Carrying a lower bound's operators from one molecule to another: 8 electrons in 6 orbitals of methylhydrazine with its N2–H7 bond stretched to 2.35 Å

Methylhydrazine (CH₆N₂, SMILES CNN, with its heavy atoms numbered from the left), with its N2–H7 bond stretched from 1.02 to 2.35 Å. Bond lengths in Å: C–N2 1.45. We keep 8 electrons in 6 localized RHF/cc-pVDZ orbitals, and freeze the other 18. Filled in the mean field: 1 = σ(C–N2), 2 = sp(N2), 3 = σ(N2–H7), 4 = sp(N3). Empty: 5 = σ*(N2–H7), 6 = σ*(C–N2).

Let a_p and b_p remove an up and a down electron from orbital p, and E_pq = a_p†a_q + b_p†b_q. Then H = Σ h_pq E_pq + ½ Σ (pq|rs) (E_pq E_rs − δ_qr E_ps) is defined by these rounded integrals, with h_pq = h_qp and (pq|rs) = (qp|rs) = (rs|pq). Any others are set to zero. That can drop small repulsion integrals, apart from their mean field, which we add to h. With that and the rounding, this H is only a model of the active space. Energies are in millihartree.
h11 = −3905, h22 = −3731, h33 = −2614, h44 = −2844, h55 = −2873, h66 = −2697, h12 = −211, h13 = −8, h14 = 53, h15 = −25, h16 = 529, h23 = −43, h24 = −40, h25 = −22, h26 = 10, h34 = −152, h35 = −779, h36 = 21, h45 = −46, h46 = −28, h56 = −33
(11|11) = 778, (11|22) = 516, (11|33) = 350, (11|44) = 272, (11|55) = 430, (11|66) = 670, (22|22) = 790, (22|33) = 377, (22|44) = 300, (22|55) = 478, (22|66) = 487, (33|33) = 411, (33|44) = 235, (33|55) = 427, (33|66) = 320, (44|44) = 716, (44|55) = 278, (44|66) = 257, (55|55) = 487, (55|66) = 394, (66|66) = 647
(12|12) = 25, (13|13) = 24, (15|15) = 28, (16|16) = 164, (23|23) = 29, (25|25) = 48, (26|26) = 30, (35|35) = 179, (36|36) = 13, (45|45) = 18, (56|56) = 21
(11|12) = 13, (11|13) = −16, (11|16) = −75, (11|23) = −9, (11|25) = −10, (11|26) = −37, (11|34) = 24, (11|35) = 169, (11|36) = −25, (11|45) = 23, (11|46) = 19, (11|56) = 15, (22|12) = 31, (22|16) = −138, (22|26) = 14, (22|34) = 27, (22|35) = 190, (22|36) = 7, (22|45) = 25, (22|46) = 11, (22|56) = 30, (33|12) = 10, (33|13) = 18, (33|15) = 13, (33|16) = −63, (33|23) = 17, (33|25) = 21, (33|35) = −7, (33|36) = 7, (33|45) = 26, (33|56) = −6, (44|12) = −10, (44|14) = −6, (44|16) = −40, (44|26) = 17, (44|34) = 6, (44|35) = 64, (44|45) = −72, (44|46) = −25, (44|56) = 13, (55|12) = 15, (55|13) = 13, (55|15) = 9, (55|16) = −101, (55|23) = 11, (55|25) = 16, (55|34) = 8, (55|35) = 55, (55|36) = 6, (55|45) = 28, (55|46) = 6, (66|12) = 7, (66|13) = −19, (66|15) = −6, (66|16) = −21, (66|23) = −7, (66|25) = −7, (66|26) = −31, (66|34) = 21, (66|35) = 148, (66|36) = −25, (66|45) = 20, (66|46) = 20, (66|56) = 16
(12|16) = −16, (12|26) = −19, (12|35) = 9, (13|15) = 24, (13|16) = −15, (13|23) = 13, (13|25) = 18, (13|26) = 6, (13|36) = −8, (13|56) = −18, (14|16) = 7, (15|23) = 15, (15|25) = 20, (15|36) = −13, (15|56) = −21, (16|26) = −10, (16|34) = −9, (16|35) = −62, (16|36) = −12, (16|45) = −8, (16|56) = −7, (23|25) = 36, (23|26) = 6, (23|56) = −10, (24|25) = 6, (25|26) = 9, (25|36) = −6, (25|56) = −13, (34|35) = 25, (35|36) = −11, (35|56) = 16, (36|56) = 11

E₀ is the lowest energy of this finite-basis H for 8 electrons with total spin 0. ⟨H⟩ is linear in the moments γ_pq = ⟨E_pq⟩ and Γ(pq|rs) = ⟨E_pq E_rs⟩ − δ_qr γ_ps, the spin-free one- and two-electron reduced density matrices (RDMs). As H is real, we can take the state to be real, with γ_pq = γ_qp and Γ(pq|rs) = Γ(rs|pq) = Γ(qp|sr). Minimizing ⟨H⟩ over all values of the moments that meet a chosen set of necessary conditions is a semidefinite program, and gives a lower bound (the variational 2-RDM method, or bootstrap).

Our operators are the excitations E_pq, the triplet excitations M_pq = √6 b_p†a_q, the singlet pairs S_pq = b_q a_p + b_p a_q, the triplet pairs T_pq = √6 a_q a_p, the hole pairs S† and T†, and c_p = √2 a_p and c†. The square roots only clear fractions. Averaging a state over all directions of its spin leaves γ and Γ unchanged, so we always do so, for trial states too. Then γ and Γ determine the averages of our operators' products. Normal ordering gives
⟨E_pq†E_rs⟩ = δ_pr γ_qs + Γ(qp|rs)
⟨M_pq†M_rs⟩ = 3δ_pr γ_qs − Γ(qp|rs) − 2Γ(qs|rp)
⟨T_pq†T_rs⟩ = Γ(pr|qs) − Γ(ps|qr)
For holes, add 2δ_pq w_rs + 2δ_rs w_pq − δ_ps w_rq − δ_rq w_ps to each Γ(pq|rs), where w = δ − γ.

The N-representability conditions that we impose are:
- Sum rules, two for the number of electrons and one for the total spin: Σ γ_pp = 8, Σ_r Γ(pq|rr) = 7γ_pq and Σ_r Γ(pr|rq) = −2γ_pq.
- Box bounds: 0 ≤ γ_pp ≤ 2, 0 ≤ Γ(pp|qq) ≤ 4, and any other γ is within ±1 and Γ within ±2.
- ⟨A†A⟩ ≥ 0 for each single operator A above.
- The square O†O has ⟨O†O⟩ ≥ 0 for every real combination O of the operators in a chosen basis, so that their moment matrix ⟨A†B⟩ is positive semidefinite. It has a block for each type of operator, and the constant 1 counts as type E. Complete blocks give the P (S, T), Q (S†, T†) and G (E, M) conditions.

This H is small enough to diagonalize, so we do that first. To make a trial state, we take the main kets of the exact lowest state, and optimize and round their amplitudes. This trial state, which we don't normalize, gives an upper bound. In its kets, pq creates the singlet pair a_p†b_q† + a_q†b_p†, and pp creates a_p†b_p†.
ψ = 200|11 22 33 44⟩ − 86|11 22 44 55⟩ − 17|22 33 44 66⟩ + 13|11 22 35 44⟩ − 10|11 23 44 55⟩ + 9|11 22 44 56⟩ + 8|22 44 55 66⟩ − 7|11 33 44 55⟩ − 6|11 22 33 45⟩ + 6|11 25 33 44⟩ − 5|13 22 44 56⟩ − 4|11 22 34 55⟩ − 4|11 33 44 66⟩ + 4|13 22 44 55⟩ − 4|15 22 33 44⟩ − 3|12 33 44 66⟩ + 3|16 22 33 44⟩ − 3|16 22 44 55⟩ − 2|11 22 33 55⟩ − 2|11 22 44 66⟩ − 2|11 26 33 44⟩ + 2|11 44 55 66⟩ + 2|12 44 55 66⟩ + 2|16 22 35 44⟩ − 2|22 33 44 55⟩ − |11 26 35 44⟩ + |11 26 44 55⟩ − |11 33 44 56⟩ − |13 22 44 66⟩ − |22 35 44 66⟩
Its energy is U ≈ −15550.150, and its correlation energy, counted from its first ket, is 101. The orbitals hold 1.98, 1.99, 1.67, 2.00, 0.34 and 0.02 electrons. By the gap we mean U minus the lower bound, and by a gain or loss a rise or fall of the lower bound. We also solve with complete blocks beforehand, and use that bound and E₀ to judge our progress and decide when to stop.

We start from the 86 operators that come nearest to annihilating ψ, and add 8 by a quick search that, after each solve, takes the candidate with the highest estimated gain per operator. That gives this basis:
Block E: E12, E13, E14, E15, E16, E21, E23, E24, E25, E26, E36, E41, E42, E43, E45, E46, E56, E63, E66
Block M: all but M34, M52, M53, M54, M61, M62, M63, M64 and M65
Block S: S16, S26, S35, S36, S46, S56, S66
Block S†: all but S36† and S56†
Block T: T16, T26, T35, T36, T46, T56
Block T†: all but T15†, T36† and T56†
Block c: c6
Block c†: c1†, c2†, c4†
The bound is then −15778.6.

At each step we look for single operators or small groups that would rule out the current minimizer, and shortlist them, mainly by cheap estimates that use ψ. We try each candidate by solving again, and keep the one that raises the bound most per operator. Those that we show or work through are picked afterwards: the winner, and a sample that favours large gains and violations. Choices are made before rounding, and ties or very near ties are broken arbitrarily. Gains, losses and computed bounds follow from the rounded gaps, so a very small gain or loss shows as zero. Moments, matrix entries, weights and other diagnostics are each rounded from unrounded values, so they can disagree in the last digits, or show as zero when small. Numbers are computed in floating point unless they are called proved. Proved bounds are rounded outwards, and the windows between them come from the printed numbers, as do percentages. By the minimizer we mean the optimal moments, taken near their analytic centre if they aren't unique.

In tables, O combines the new operators, and perhaps some already in the basis, so that its square has a negative average at the minimizer.

Steps 1 to 3, showing only what we keep:
step | gap | add | O | ⟨O†O⟩ | in ψ | gain
1 | 228.4 | S56† | S22† + 0.8 S56† | −5.3 | 1.0 | 111.4
2 | 117.0 | S36† | S14† + 0.9 S36† | −1.5 | 0.26 | 24.2
3 | 92.8 | E35, E53 | E16 − 0.8 E35 − 0.6 E53 | −1.4 | 0.12 | 54.2

The dual solution is a certificate: it writes ⟨H⟩ as the bound plus nonnegative terms, such as weighted squares. A term's slack is its value in ψ, so the slacks add up to the gap and show where the bound, or ψ, falls short. In a tight certificate, an operator's square can therefore have a large weight only if the operator nearly annihilates ψ. A certificate's split into squares isn't unique, so squares that we quote in different places can come from different splits. If a square averages to −v at the minimizer, forcing it up to zero should raise the bound by about kv²/2, where k is its stiffness. A new operator often gains more than that, since it allows other squares too. One extra solve gives the stiffness of every square: 1/k = gᵀ(∇²Φ)⁻¹g, where g is the gradient of that average with respect to the independent moments, and Φ = −μ Σ log det is the interior-point solver's barrier, summed over the blocks and scalar inequalities, at the central path's point with μ = gap/200. These estimates can be a poor guide, so we leave them out at steps where box bounds account for much of the gap.

Step 4. The gap is 38.6. We try 25 candidates, and show 10.
Slack in each block or other part of the certificate, leaving out any that rounds to zero: E 10.8, M 10.0, S 0.9, S† 16.2, T† 0.7.
The off-diagonal moments that lower the minimizer's energy most, relative to ψ, are Γ(16|35) = 0.28 (0.07 in ψ; coefficient −124 in ⟨H⟩, counting every term with this moment), Γ(16|55) = 0.15 (0.02 in ψ; coefficient −202 in ⟨H⟩) and Γ(16|16) = −0.30 (−0.17 in ψ; coefficient 164 in ⟨H⟩).
add | lowest eigenvector of the enlarged matrix | eigenvalue −v | eigenvector's square in ψ | k | kv²/2 | gain
E54 | E16 − 0.2 E53 − 0.2 E54 − 0.1 E45 + … | −0.040 | 0.074 | 250 | 0.2 | 1.4
E55 | 0.8 E16 − 0.4 E56 − 0.3 E55 + 0.3 E66 + … | −0.053 | 0.059 | 1400 | 2.0 | 4.9
E61 | 0.6 E16 − 0.6 E45 − 0.4 E35 + 0.2 E61 + … | −0.11 | 0.058 | 530 | 3.2 | 12.7
E65 | 0.7 E56 + 0.7 E65 − 0.1 E13 + 0.05 E15 + … | −0.76 | 0.16 | 21 | 6.1 | 9.6
M65 | 0.7 M56 − 0.7 M65 − 0.05 M15 − 0.04 M66 + … | −2.3 | 0.47 | 2.4 | 6.3 | 7.9
S15 | 0.6 S16 − 0.5 S36 − 0.5 S56 + 0.3 S15 + … | −0.017 | 0.020 | 2000 | 0.3 | 0.6
S33 | 0.7 S35 + 0.6 S66 + 0.4 S16 − 0.1 S33 + … | −0.026 | 0.032 | 510 | 0.2 | 0.6
S55 | 0.7 S66 + 0.7 S55 + 0.04 S56 + … | −1.5 | 0.31 | 5.2 | 5.9 | 5.5
T15 | 0.7 T36 − 0.4 T56 − 0.4 T16 − 0.4 T15 + … | −0.073 | 0.091 | 300 | 0.8 | 1.4
T15†, T36† | 0.6 T15† − 0.4 T36† + 0.4 T13† − 0.4 T14† + … | −0.13 | 0.11 | 170 | 1.4 | 4.3
We keep E61, which moves an electron from σ(C–N2) to σ*(C–N2). To see why E16 and E61 go together, note that E16|22 33 44 66⟩ = E61|11 22 33 44⟩. These kets have amplitudes −17 and 200 in ψ, so they cancel in E16 + 0.085 E61. Its square averages to 0.0056 in ψ, against 0.020 for E16 alone. The new certificate has E61 in the square of E16 − 0.24 E43 − 0.22 E35 + 0.14 E61 + …, with weight 248, and its cross terms with E61 supply 70 of the coefficient 164 of Γ(16|16) in ⟨H⟩.

Step 5. The gap is 25.90. We try 25 candidates, and show 6.
Terms with most slack, taking at most one from each block: the square of S11† + 0.69 S33† + 0.49 S22† + 0.41 S55† + … with weight 62 has 7; the square of E16 + E36 − 0.72 E41 + 0.51 E13 + … with weight 51 has 4.4; the square of M36 − 0.73 M56 − 0.49 M21 + 0.48 M13 + … with weight 41 has 3.9.
(a) The minimizer has Γ(13|56) = 0.12 (0.05 in ψ; coefficient −36 in ⟨H⟩) and Γ(16|55) = 0.13 (0.02 in ψ; coefficient −202 in ⟨H⟩). For A = T36, B = T56 and C = T15,
⟨A†A⟩ = Γ(33|66) − Γ(36|63) = 0.025
⟨A†B⟩ = Γ(35|66) − Γ(36|65) = 0.011, ⟨B†B⟩ = Γ(55|66) − Γ(56|65) = 0.12
⟨A†C⟩ = Γ(13|56) − Γ(16|53) = 0.20, ⟨B†C⟩ = Γ(15|56) − Γ(16|55) = −0.20, ⟨C†C⟩ = Γ(11|55) − Γ(15|51) = 0.79
So O = A − 0.5B − 0.3C has ⟨O†O⟩ = −0.065, against 0.082 in ψ.
Adding T15 would give the enlarged matrix the lowest eigenvalue −0.058, whose eigenvector's square has stiffness 430, which suggests a gain of 0.72. It gains 1.27.
(b) The minimizer has Γ(56|56) = −0.91 (0.01 in ψ; coefficient 21 in ⟨H⟩), γ55 = 0.30, γ66 = 0.05 and Γ(56|65) = −0.03. For O = E56 + 0.9 E65,
⟨O†O⟩ = [γ66 + Γ(56|65)] + 0.81[γ55 + Γ(56|65)] + 1.8Γ(56|56) = 0.02 + 0.22 − 1.64 = −1.40, against 0.32 in ψ.
Adding E65 would give eigenvalue −0.79 and stiffness 20, so we expect 6.2. It gains 9.51.
(c) The minimizer has Γ(55|66) = 0.09. For O = M56 − 0.9 M65,
⟨O†O⟩ = [3γ66 − 2Γ(55|66) − Γ(56|65)] + 0.81[3γ55 − 2Γ(55|66) − Γ(56|65)] + 5.4Γ(56|56) = 0.00 + 0.61 − 4.91 = −4.30, against 0.88 in ψ.
Adding M65 would give eigenvalue −2.4 and stiffness 2.2, so we expect 6.3. It gains 8.29.
Gains from other candidates: M63 → 2.33; S55 → 6.33; T15† and T36† → 2.73.
We keep E65, which moves an electron from σ*(N2–H7) to σ*(C–N2). Note that E13|13 22 44 56⟩ = 2 E65|11 22 44 55⟩ and E13|16 22 35 44⟩ = −E65|11 22 44 55⟩. In ψ, |13 22 44 56⟩, |16 22 35 44⟩ and |11 22 44 55⟩ have amplitudes −5, 2 and −86, so they cancel in E13 − 0.14 E65. Its square averages to 0.014 in ψ, against 0.021 for E13 alone. The new certificate has E65 in the square of E13 − 0.4 E15 − 0.31 E65 − 0.27 E56 + …, with weight 77, and its cross terms with E65 supply 13 of the coefficient 21 of Γ(56|56) in ⟨H⟩.

Steps 6 and 7, showing only what we keep:
step | gap | add | O | ⟨O†O⟩ | in ψ | gain
6 | 16.39 | E55 | E16 − 0.7 E56 − 0.3 E55 + 0.1 E61 | −0.050 | 0.036 | 4.19
7 | 12.20 | E11, E33 | E66 + 0.7 E11 − 0.7 E33 − 0.7 E55 + 0.2 E65 | −0.032 | 0.016 | 2.61

With 9 operators added, the gap is 9.59. We stop here, and accept this gap against the 3.48 that complete blocks would leave. We try removing each operator in turn, and drop 29 that add little. We keep these, with a gap of 10.33:
Complete blocks: S†
Block E: all but the constant, E14, E22, E24, E31, E32, E34, E44, E51, E52, E54, E62 and E64
Block M: all but M14, M15, M24, M34, M43, M44, M52, M53, M54, M55, M61, M62, M63, M64 and M65
Block T†: T12†, T13†, T16†, T23†, T25†, T26†, T35†, T46†

The sum-of-squares certificate for the conditions that we chose, rounded to rational numbers and verified in exact arithmetic, proves E₀ ≥ −15560.48. These are some of its main squares:
weight | operator | slack
378 | E16 − 0.15 E35 − 0.13 E43 + 0.12 E66 + … | 1.4
163 | S11† + 0.2 S22† + 0.12 S66† + 0.08 S16† + … | 0.6
132 | S35† − 0.17 S33† − 0.14 S36† + 0.08 S15† + … | 0.4
69 | E66 + 0.69 E35 − 0.66 E33 + 0.62 E11 + … | 1.1
Since E16 puts an electron into the nearly full σ(C–N2), it nearly annihilates ψ, and its square averages to only 0.020 there.
Note that S11†|22 33 44 66⟩ = S66†|11 22 33 44⟩. These kets have amplitudes −17 and 200 in ψ, so they cancel in S11† + 0.085 S66†. Its square averages to 0.00066 in ψ, against 0.029 for S11† alone.
Note that S35†|11 22 35 44⟩ = −S33†|11 22 44 55⟩. These kets have amplitudes 13 and −86 in ψ, so they cancel in S35† − 0.15 S33†. Its square averages to 0.0066 in ψ, against 0.021 for S35† alone.

With the trial state, we have proved −15560.48 ≤ E₀ ≤ −15550.14, a window of 10.34, or 10% of ψ's correlation energy. Our earlier diagonalization gave E₀ ≈ −15550.84, so the lower bound is off by 9.64 and the upper by 0.70.

The next molecule: VCl₅, square pyramidal at the metal, with its V–Cl6 bond stretched from 2.23 to 3.55 Å. Bond lengths in Å: V–Cl2, V–Cl5 2.23. We keep 8 electrons in 6 localized RHF/def2-SVP orbitals, and freeze the other 100. Filled in the mean field: 1 = σ(V–Cl2), 2 = σ(V–Cl6), 3 = p(Cl5) + p(Cl6), 4 = p(Cl3). Empty: 5 = σ*(Cl5–V–Cl6), 6 = σ*(V–Cl2). We choose molecules whose active orbitals, when localized, have the same pattern of σ and π bonds, if any. We number each one's orbitals to match the last as well as we can, by their integrals and mean-field density, and carry each operator over by those numbers. H now has these integrals:
h11 = −2489, h22 = −2471, h33 = −2171, h44 = −2161, h55 = −1961, h66 = −2454, h12 = 142, h13 = −94, h14 = −11, h15 = 39, h16 = −209, h23 = −295, h24 = −3, h25 = 444, h26 = 20, h34 = −4, h35 = −91, h36 = −61, h45 = 8, h46 = −83, h56 = −16
(11|11) = 506, (11|22) = 280, (11|33) = 195, (11|44) = 186, (11|55) = 220, (11|66) = 340, (22|22) = 454, (22|33) = 271, (22|44) = 212, (22|55) = 325, (22|66) = 416, (33|33) = 384, (33|44) = 181, (33|55) = 268, (33|66) = 249, (44|44) = 495, (44|55) = 189, (44|66) = 244, (55|55) = 284, (55|66) = 287, (66|66) = 491
(12|12) = 14, (13|13) = 5, (15|15) = 17, (16|16) = 65, (23|23) = 54, (25|25) = 130, (26|26) = 16, (35|35) = 88, (36|36) = 5, (46|46) = 15, (56|56) = 12
(11|12) = −45, (11|13) = 17, (11|14) = −5, (11|15) = −50, (11|16) = −47, (11|23) = 26, (11|25) = −71, (11|36) = 8, (11|46) = 20, (11|56) = 26, (22|12) = −17, (22|14) = 11, (22|15) = 16, (22|16) = 80, (22|23) = 30, (22|25) = −130, (22|26) = −6, (22|35) = −29, (22|36) = 18, (22|45) = 6, (22|46) = 33, (33|13) = 12, (33|15) = 12, (33|16) = 29, (33|23) = 62, (33|25) = −18, (33|26) = −7, (33|35) = 78, (33|36) = −6, (33|46) = 13, (33|56) = −7, (44|12) = −8, (44|13) = 5, (44|16) = 22, (44|23) = 17, (44|25) = −37, (44|35) = 7, (44|36) = 7, (44|45) = −13, (44|46) = −40, (44|56) = −13, (55|14) = 6, (55|15) = 18, (55|16) = 40, (55|23) = 7, (55|25) = −36, (55|35) = −13, (55|36) = 5, (55|46) = 16, (66|12) = −36, (66|13) = 15, (66|14) = 11, (66|15) = −6, (66|16) = 81, (66|23) = 53, (66|24) = −6, (66|25) = −157, (66|26) = −10, (66|36) = 26, (66|46) = 38
(12|13) = −5, (12|15) = 7, (12|23) = −14, (12|25) = 28, (12|26) = 7, (12|35) = −10, (12|56) = −6, (13|15) = −6, (13|23) = 15, (13|25) = −14, (13|35) = 17, (14|16) = 7, (14|25) = −5, (15|16) = 22, (15|23) = −10, (15|25) = 10, (15|35) = −11, (16|23) = 11, (16|25) = −44, (16|26) = −7, (16|36) = 9, (16|46) = 11, (16|56) = −8, (23|25) = −52, (23|35) = 55, (23|46) = 5, (23|56) = −5, (24|25) = 6, (25|26) = 7, (25|35) = −21, (25|36) = −15, (25|46) = −18, (26|35) = −6, (26|56) = −8, (35|36) = −6, (35|56) = −6

As before, we first diagonalize H, solve with complete blocks, and make a trial state:
ψ = 100|11 22 33 44⟩ − 35|11 33 44 55⟩ − 21|11 22 44 55⟩ − 21|11 23 44 55⟩ + 7|11 22 36 44⟩ − 7|11 33 44 56⟩ − 7|22 33 44 66⟩ + 6|11 22 35 44⟩ + 6|12 33 44 55⟩ − 5|11 23 44 56⟩ − 5|13 22 44 55⟩ − 4|11 26 33 44⟩ − 4|11 33 44 66⟩ − 4|15 22 33 44⟩ − 4|16 33 44 55⟩ − 3|11 36 44 55⟩ + 3|16 22 33 44⟩ + 3|16 25 33 44⟩ − 3|22 33 44 56⟩ + 3|33 44 55 66⟩ + 2|11 25 33 46⟩ + 2|11 25 36 44⟩ + 2|16 22 35 44⟩ − 2|22 33 44 55⟩ − |11 22 33 66⟩ − |11 33 46 55⟩ + |14 22 33 66⟩ − |16 23 44 55⟩ + |23 44 55 66⟩ − |25 33 44 66⟩
Its energy is U ≈ −11683.854, and its correlation energy, counted from its first ket, is 93. The orbitals hold 1.97, 1.70, 1.84, 2.00, 0.44 and 0.05 electrons.

With the same 74 operators, the bound is −11908.0 and the gap is 224.1. This is what removing some of them would lose, for the last H and for this one:
operator | loss before | loss now
E35 | 25.4 | 4.3
E43 | 2.14 | 21.6
E55 | 3.15 | 12.6
M32 | 0.19 | 30.3
S26† | 0.44 | 33.7
S34† | 3.70 | 12.8
T13† | 0.07 | 1.2
T23† | 0.96 | 2.2
T26† | 0.24 | 24.4

Step 1. The gap is 224.1. We try 30 candidates, and show 9.
Slack by part: box bounds 70, single operators 1, E 76, M 9, S† 63, T† 5.
Terms with most slack: the square of E25 − 0.64 E66 − 0.41 E16 − 0.41 E61 + … with weight 106 has 67; 33(2 − Γ(25|46)) has 64; the square of S55† + 0.94 S22† + 0.43 S25† − 0.27 S35† + … with weight 33 has 44.
(a) The minimizer has Γ(25|46) = 2 (0.06 in ψ; coefficient −36 in ⟨H⟩), γ22 = 0.88, γ66 = 0.84, Γ(25|52) = −0.32 and Γ(46|64) = −0.53. For O = E46 − 0.9 E52,
⟨O†O⟩ = [γ66 + Γ(46|64)] + 0.81[γ22 + Γ(25|52)] − 1.8Γ(25|46) = 0.31 + 0.45 − 3.60 = −2.84, against 1.2 in ψ.
Adding E52 gains 183.8.
(b) The minimizer has Γ(26|45) = −2 (−0.03 in ψ; coefficient 0 in ⟨H⟩), Γ(22|44) = 1.32 (3.40 in ψ), Γ(24|42) = −0.42, Γ(55|66) = 0.68 and Γ(56|65) = −0.56. For O = T56 − 0.9 T24,
⟨O†O⟩ = [Γ(55|66) − Γ(56|65)] + 0.81[Γ(22|44) − Γ(24|42)] − 1.8[Γ(25|46) − Γ(26|45)] = 1.24 + 1.41 − 7.20 = −4.55, against 4.0 in ψ.
Adding T24 and T56 gains 39.6.
(c) The minimizer has Γ(26|45) = −2 (−0.03 in ψ; coefficient 0 in ⟨H⟩) and γ22 = 0.88 (1.70 in ψ). For A = M52, B = M46 and C = M25,
⟨A†A⟩ = 3γ22 − 2Γ(22|55) − Γ(25|52) = 1.71
⟨A†B⟩ = −Γ(25|46) − 2Γ(26|45) = 2, ⟨B†B⟩ = 3γ66 − 2Γ(44|66) − Γ(46|64) = 0.29
⟨A†C⟩ = −3Γ(25|25) = 2.64, ⟨B†C⟩ = −2Γ(24|65) − Γ(25|64) = 0.15, ⟨C†C⟩ = 3γ55 − 2Γ(22|55) − Γ(25|52) = 2.24
So O = A − 0.9B − 0.6C has ⟨O†O⟩ = −3.9, against 3.0 in ψ.
Adding M52 gains 32.7.
Gains from other candidates: E54 → 30.7; M55 → 13.7; T24 and T26 → 3.3; T24, T26 and T56 → 55.0; T24† → 4.7; T24† and T56† → 73.7.
We keep E52, which moves an electron from σ(V–Cl6) to σ*(Cl5–V–Cl6). Note that E25|11 33 44 55⟩ = E52|11 22 33 44⟩. These kets have amplitudes −35 and 100 in ψ, so they cancel in E25 + 0.35 E52. Its square averages to 0.11 in ψ, against 0.29 for E25 alone. The new certificate has E52 in the square of E25 − 0.67 E66 − 0.66 E16 + 0.66 E52 − 0.38 E46 + …, with weight 72, and its cross terms with E52 supply all of the coefficient −36 of Γ(25|46) in ⟨H⟩.

Step 2. The gap is 40.3. We try 31 candidates.
Slack by part: E 20.4, M 2.4, S† 9.8, T† 7.7.
Terms with most slack: the square of E25 − 0.71 E66 + 0.64 E52 − 0.5 E16 + … with weight 68 has 13; the square of T26† − 0.97 T12† − 0.63 T16† + 0.3 T25† + … with weight 15 has 7.
As a check, we then solve for each operator not yet in block E, with these gains: the constant → 3.5; E14 → 1.2; E22 → 9.9; E24 → 0.6; E31 → 1.0; E32 → 4.8; E34 → 0.2; E44 → 7.0; E51 → 0.9; E54 → 0.3; E62 → 3.7; E64 → 3.0.
And for each not yet in block M: M14 → 0.6; M15 → 0.8; M24 → 0.3; M34 → 0.4; M43 → 0.9; M44 → 0.7; M52 → 0.6; M53 → 0.5; M54 → 0.1; M55 → 0.7; M61 → 0.8; M62 → 3.4; M63 → 0.3; M64 → 0.1; M65 → 1.1.
And for each not yet in block T†: T14† → 3.0; T15† → 1.4; T24† → 1.6; T34† → 0.5; T36† → 9.3; T45† → 0.6; T56† → 0.5.
The best of these is also the best of our candidates. We keep E22, which counts the electrons in σ(V–Cl6). The new certificate has E22 in the square of E16 + 0.5 E66 − 0.4 E25 + 0.38 E22 + 0.35 E46 + …, with weight 54, and its cross terms with E22 supply 14 of the coefficient 66 of Γ(22|46) in ⟨H⟩.

Step 3. The gap is 30.4. We try 28 candidates, and show 10.
(a) The minimizer has Γ(55|66) = 0.42 (0.04 in ψ) and Γ(33|66) = 0.56 (0.08 in ψ). For A = M36, B = M56 and C = M65,
⟨A†A⟩ = 3γ66 − 2Γ(33|66) − Γ(36|63) = 0.11
⟨A†B⟩ = −2Γ(35|66) − Γ(36|65) = −0.05, ⟨B†B⟩ = 3γ66 − 2Γ(55|66) − Γ(56|65) = 0.31
⟨A†C⟩ = −3Γ(36|56) = 0.21, ⟨B†C⟩ = −3Γ(56|56) = 0.41, ⟨C†C⟩ = 3γ55 − 2Γ(55|66) − Γ(56|65) = 0.78
So O = A + 0.9B − 0.7C has ⟨O†O⟩ = −0.16, against 0.78 in ψ.
Adding M65 would give eigenvalue −0.37 and stiffness 13, so we expect 0.9. It gains 1.6.
(b) The minimizer has Γ(23|46) = −0.26 (0.00 in ψ; coefficient 10 in ⟨H⟩), γ22 = 1.58, γ55 = 0.51, γ66 = 0.35, Γ(23|32) = −1.33, Γ(23|55) = 0.38, Γ(46|55) = −0.03, Γ(46|64) = −0.20 and Γ(55|55) = 0.38. For O = E32 + 0.9 E46 − 0.3 E55,
⟨O†O⟩ = [γ22 + Γ(23|32)] + 0.81[γ66 + Γ(46|64)] + 0.09[γ55 + Γ(55|55)] + 1.8Γ(23|46) − 0.6Γ(23|55) − 0.54Γ(46|55) = 0.25 + 0.12 + 0.08 − 0.47 − 0.23 + 0.02 = −0.23, against 0.091 in ψ.
Adding E32 would give eigenvalue −0.28 and stiffness 53, so we expect 2.1. It gains 8.9.
(c) The minimizer has γ66 = 0.35 (0.05 in ψ). For A = T36† and B = T26†,
⟨A†A⟩ = 6 − 3γ33 − 3γ66 + Γ(33|66) − Γ(36|63) = 0.38
⟨A†B⟩ = −3γ23 + Γ(23|66) − Γ(26|63) = −0.66, ⟨B†B⟩ = 6 − 3γ22 − 3γ66 + Γ(22|66) − Γ(26|62) = 0.46
So O = A + 0.9B has ⟨O†O⟩ = −0.44, against 0.10 in ψ.
Adding T36† would give eigenvalue −0.44 and stiffness 53, so we expect 5.1. It gains 7.9.
Gains from other candidates: E31 → 1.3; E62 → 4.2; M55 → 0.5; M62 → 1.8; S25, S35 and S66 → 2.2; T14† → 0.4; T34† → 0.4.
We keep E32, which moves an electron from σ(V–Cl6) to p(Cl5) + p(Cl6).

Step 4. The gap is 21.54. We try 30 candidates, and show 10.
Slack by part: E 13.1, M 0.8, S† 6.3, T† 1.3.
Terms with most slack: the square of E25 − 0.8 E16 − 0.72 E66 − 0.57 E46 + … with weight 62 has 7; the square of S11† + 0.75 S44† + 0.62 S22† + 0.6 S14† + … with weight 24 has 2.8.
Off the diagonal, the energy is lowered most by Γ(11|25) = 0.21 (0.06 in ψ; coefficient −142 in ⟨H⟩), Γ(22|25) = 0.11 (0.04 in ψ; coefficient −260 in ⟨H⟩) and Γ(25|66) = 0.06 (0.01 in ψ; coefficient −314 in ⟨H⟩).
add | eigenvector | −v | in ψ | k | kv²/2 | gain
1 | 0.5 E25 − 0.2 E16 − 0.2 E66 + 0.7 + … | −0.020 | 0.014 | 7500 | 1.5 | 4.42
E44 | 0.6 E44 + 0.5 E25 − 0.3 E16 − 0.3 E22 + … | −0.13 | 0.028 | 160 | 1.4 | 4.42
M53 | 0.5 M32 + 0.4 M36 + 0.4 M23 + 0.1 M53 + … | −0.038 | 0.035 | 100 | 0.07 | 0.20
M62, M65 | 0.5 M65 − 0.5 M36 − 0.4 M56 + 0.4 M26 + … | −0.27 | 0.37 | 12 | 0.44 | 1.28
M65 | 0.5 M65 + 0.4 M26 − 0.4 M36 − 0.4 M56 + … | −0.16 | 0.31 | 15 | 0.19 | 0.39
S25, S35, S66 | 0.7 S66 − 0.6 S25 + 0.3 S35 | −0.31 | 0.033 | 25 | 1.2 | 1.05
S25, S66 | 0.8 S66 − 0.6 S25 | −0.23 | 0.084 | 29 | 0.77 | 0.58
T14† | 0.8 T14† + 0.5 T46† + 0.3 T12† + 0.2 T23† + … | −0.088 | 0.0029 | 66 | 0.26 | 0.40
T14†, T34† | 0.6 T14† − 0.6 T34† + 0.4 T46† + 0.2 T23† + … | −0.16 | 0.010 | 52 | 0.67 | 1.32
T56† | 0.7 T12† − 0.4 T35† − 0.4 T16† + 0.1 T56† + … | −0.087 | 0.031 | 210 | 0.79 | 1.24
We keep the constant.

With 4 operators added, the gap is 17.12. We stop here, and accept this gap against the 6.67 that complete blocks would leave. We try removing each operator in turn, and drop 17 that add little. We keep these, with a gap of 18.49:
Complete blocks: S†
Block E: all but E14, E24, E31, E34, E44, E51, E54, E62 and E64
Block M: M11, M22, M25, M32, M35, M46, M66
Block T†: T16†, T23†, T25†, T26†, T35†

The sum-of-squares certificate for the conditions that we chose, rounded to rational numbers and verified in exact arithmetic, proves E₀ ≥ −11702.35. These are some of its main squares:
weight | operator | slack
122 | S11† − 0.37 S16† − 0.26 S15† + 0.13 S13† + … | 0.7
100 | E25 − 0.76 E66 − 0.6 E22 + 2.07 + … | 4.2
79 | E16 − 0.27 E15 + 0.2 E66 − 0.19 E52 + … | 1.2
59 | E35 − 0.3 E55 − 0.26 E22 + 1.15 + … | 0.8
Since S11† puts an electron into the nearly full σ(V–Cl2), it nearly annihilates ψ, and its square averages to only 0.025 there.

With the trial state, we have proved −11702.35 ≤ E₀ ≤ −11683.85, a window of 18.50, or 20% of ψ's correlation energy. Our earlier diagonalization gave E₀ ≈ −11686.49, so the lower bound is off by 15.86 and the upper by 2.64.

Here is a summary, with the gap that each H has if we give it the final basis, or complete blocks:
molecule | gap at first | added | dropped | kept | gap then | with the final basis | with complete blocks
1 | 228.4 | 9 | 29 | 74 | 10.33 | 10.65 | 3.48
2 | 224.1 | 4 | 17 | 61 | 18.49 | 18.49 | 6.67